Ground-state bootstrap of an anharmonic well in a magnetic field

A spinless particle of unit mass and charge moves in ℝ², with ħ = 1, in a uniform field B = 4 across the plane. H = ½(p − A)² + V, with A = ½B(−y, x) and
  V = 2(x² + y²) − 0.25(x² + y²)² + 0.1(x² + y²)³.
Bound the ground energy E₀ on both sides.

Bounds, including those on V and trial energies, are rounded outwards (lower ones down, upper ones up). Widths, growth factors and percentages come from the printed numbers.

Expanded,
  H = 0.5p_x² + 0.5p_y² − 2xp_y + 2yp_x + 0.1x⁶ + 0.3x⁴y² + 0.3x²y⁴ + 0.1y⁶ − 0.25x⁴ − 0.5x²y² − 0.25y⁴ + 4x² + 4y².
Means are averaged over the symmetries (x, y) → (−x, −y); y → −y with complex conjugation; (x, y) → (y, −x). H also conserves xp_y − yp_x. The equations of motion are
  i[H, x] = p_x + 2y
  i[H, y] = p_y − 2x
  i[H, p_x] = 2p_y − 0.6x⁵ − 1.2x³y² − 0.6xy⁴ + x³ + xy² − 8x
  i[H, p_y] = −2p_x − 0.6x⁴y − 1.2x²y³ − 0.6y⁵ + x²y + y³ − 8y
and stationarity gives
  O = xp_x: ⟨p_x²⟩ + 2⟨xp_y⟩ + 2⟨yp_x⟩ − 0.6⟨x⁶⟩ − 1.2⟨x⁴y²⟩ − 0.6⟨x²y⁴⟩ + ⟨x⁴⟩ + ⟨x²y²⟩ − 8⟨x²⟩ = 0
  O = yp_y: ⟨p_y²⟩ − 2⟨xp_y⟩ − 2⟨yp_x⟩ − 0.6⟨x⁴y²⟩ − 1.2⟨x²y⁴⟩ − 0.6⟨y⁶⟩ + ⟨x²y²⟩ + ⟨y⁴⟩ − 8⟨y²⟩ = 0
No operator lowers the ground energy, so ⟨O†[H, O]⟩ ≥ 0:
  O = x − iy: −⟨xp_y⟩ + ⟨yp_x⟩ + 2⟨x²⟩ + 2⟨y²⟩ + 1 ≥ 0
  O = p_x + ip_y: −2⟨p_x²⟩ − 2⟨p_y²⟩ + 0.6⟨x⁵p_y⟩ − 0.6⟨x⁴yp_x⟩ + 1.2⟨x³y²p_y⟩ − 1.2⟨x²y³p_x⟩ + 0.6⟨xy⁴p_y⟩ − 0.6⟨y⁵p_x⟩ − ⟨x³p_y⟩ + ⟨x²yp_x⟩ − ⟨xy²p_y⟩ + ⟨y³p_x⟩ + 8⟨xp_y⟩ − 8⟨yp_x⟩ + 1.8⟨x⁴⟩ + 3.6⟨x²y²⟩ + 1.8⟨y⁴⟩ − 2⟨x²⟩ − 2⟨y²⟩ + 8 ≥ 0
  O = p_x − ip_y: 2⟨p_x²⟩ + 2⟨p_y²⟩ − 0.6⟨x⁵p_y⟩ + 0.6⟨x⁴yp_x⟩ − 1.2⟨x³y²p_y⟩ + 1.2⟨x²y³p_x⟩ − 0.6⟨xy⁴p_y⟩ + 0.6⟨y⁵p_x⟩ + ⟨x³p_y⟩ − ⟨x²yp_x⟩ + ⟨xy²p_y⟩ − ⟨y³p_x⟩ − 8⟨xp_y⟩ + 8⟨yp_x⟩ + 1.8⟨x⁴⟩ + 3.6⟨x²y²⟩ + 1.8⟨y⁴⟩ − 2⟨x²⟩ − 2⟨y²⟩ + 8 ≥ 0
  O = p_x − ix: −⟨p_x²⟩ + 2⟨xp_y⟩ − 2⟨yp_x⟩ − 0.6⟨x⁶⟩ − 1.2⟨x⁴y²⟩ − 0.6⟨x²y⁴⟩ + 2.5⟨x⁴⟩ + 2.8⟨x²y²⟩ + 0.3⟨y⁴⟩ − 9.5⟨x²⟩ − 0.5⟨y²⟩ + 4.5 ≥ 0
  O = p_y − iy: −⟨p_y²⟩ + 2⟨xp_y⟩ − 2⟨yp_x⟩ − 0.6⟨x⁴y²⟩ − 1.2⟨x²y⁴⟩ − 0.6⟨y⁶⟩ + 0.3⟨x⁴⟩ + 2.8⟨x²y²⟩ + 2.5⟨y⁴⟩ − 0.5⟨x²⟩ − 9.5⟨y²⟩ + 4.5 ≥ 0
Products of x and p are Weyl-ordered.

The lowest Landau level and V ≥ −0.001, which a sum of squares proves, give E₀ ≥ 1.999. With mixed moments, H equals 2.779 + v†Gv, where the positive pivots of G's Gaussian elimination show that it is a sum of squares:
  v = (p_y, ip_x, iy³, ix²y, x³, iy, x), G = [0.5, −0.3634, 0.01561, 0.0411, 0, −1.392, −1; −0.3634, 0.5, 0, 0, −0.02555, 1, 1.387; 0.01561, 0, 0.1, 0.15, −0.00123, −0.125, 0.0005; 0.0411, 0, 0.15, 0.3, −0.00324, −0.25, 0.0014; 0, −0.02555, −0.00123, −0.00324, 0.1, 0.0013, −0.125; −1.392, 1, −0.125, −0.25, 0.0013, 3.95317, 2.751; −1, 1.387, 0.0005, 0.0014, −0.125, 2.751, 3.88225], pivots ≈ 0.50, 0.24, 0.099, 0.074, 0.097, 0.0085, 0.0050
So E₀ ≥ 2.779.

By themselves, squares O†O with O above weight 3 add nothing, since their leading terms can't cancel. They count in the rows that impose both ⟨O†O⟩ ≥ 0 and ⟨O†[H, O]⟩ ≥ 0. The weights are 1 for x and y and 3 for each momentum. The table has the least and greatest ⟨H⟩ that the constraints allow, for all O up to a weight, from exactly checked semidefinite duals. The width between them is relative to E₀ − min V ≈ 2.79.

constraints | free moments | lower | upper | width | seconds
squares only | 9 | 2.7826 | none | — | 0.02
both, weight 3 | 11 | 2.7826 | 2.816 | 0.012 | 0.04
both, weight 4 | 18 | 2.7910 | 2.7959 | 0.0018 | 0.06
both, weight 5 | 28 | 2.7920053 | 2.792083 | 2.8×10⁻⁵ | 0.1
both, weight 6 | 37 | 2.79200794 | 2.79200817 | 8.2×10⁻⁸ | 0.5

A trial state with 46 oscillator states a mode gives E₀ ≤ 2.79200798. With constraints left out at weight 4, each bound's distance from the opposite end of the best interval, [2.79200794, 2.79200798], grows by the factor in brackets:

restriction | lower | upper
momenta appear in no product | 2.7826 (×9.3) | 2.816 (×6.2)
no O above weight 3 mixes variables | 2.7837 (×8.2) | 2.814 (×5.7)
⟨O†[H, O]⟩ ≥ 0 only to weight 3, stationarity kept | 2.7826 (×9.3) | 2.806 (×3.6)
⟨O†O⟩ only to weight 3 | 2.7826 (×9.3) | 2.816 (×6.2)

With ⟨H⟩ at most the trial state's energy, the constraints bound other means, beside uncertified values.

mean of | certified at weight 4 | an optimum with squares only
L = xp_y − yp_x | [−0.0002, 0.0018] | 0 within 10⁻⁴
x² + y² | [0.3593, 0.3604] | 0.36
(x² + y²)² | [0.2574, 0.2668] | 0.26

The trial states (x + iy)ᵐ exp(−(x² + y²)/4v) have energies
  m = 0: 0.25/v + 8v − 2v² + 4.8v³ ≤ 2.792083 at v = 0.18
  m = 1: 0.5/v − 2 + 16v − 6v² + 19.2v³ ≤ 3.576 at v = 0.18
At B = 0, weight 4 and a trial state put the ground energy in [1.9450, 1.9486], so the diamagnetic shift is in [0.84340, 0.84701]. Keeping the zero-field state adds B²⟨x² + y²⟩/8 ≈ 1.016, which is 20% above the shift's upper bound. In other fields, at weight 4:

B | E₀ | ⟨xp_y − yp_x⟩
2 | [2.186, 2.197] | [−0.0012, 0.0072]
6 | [3.5792, 3.5814] | [−0.0001, 0.0044]
8 | [4.4535, 4.4547] | [−0.0001, 0.0030]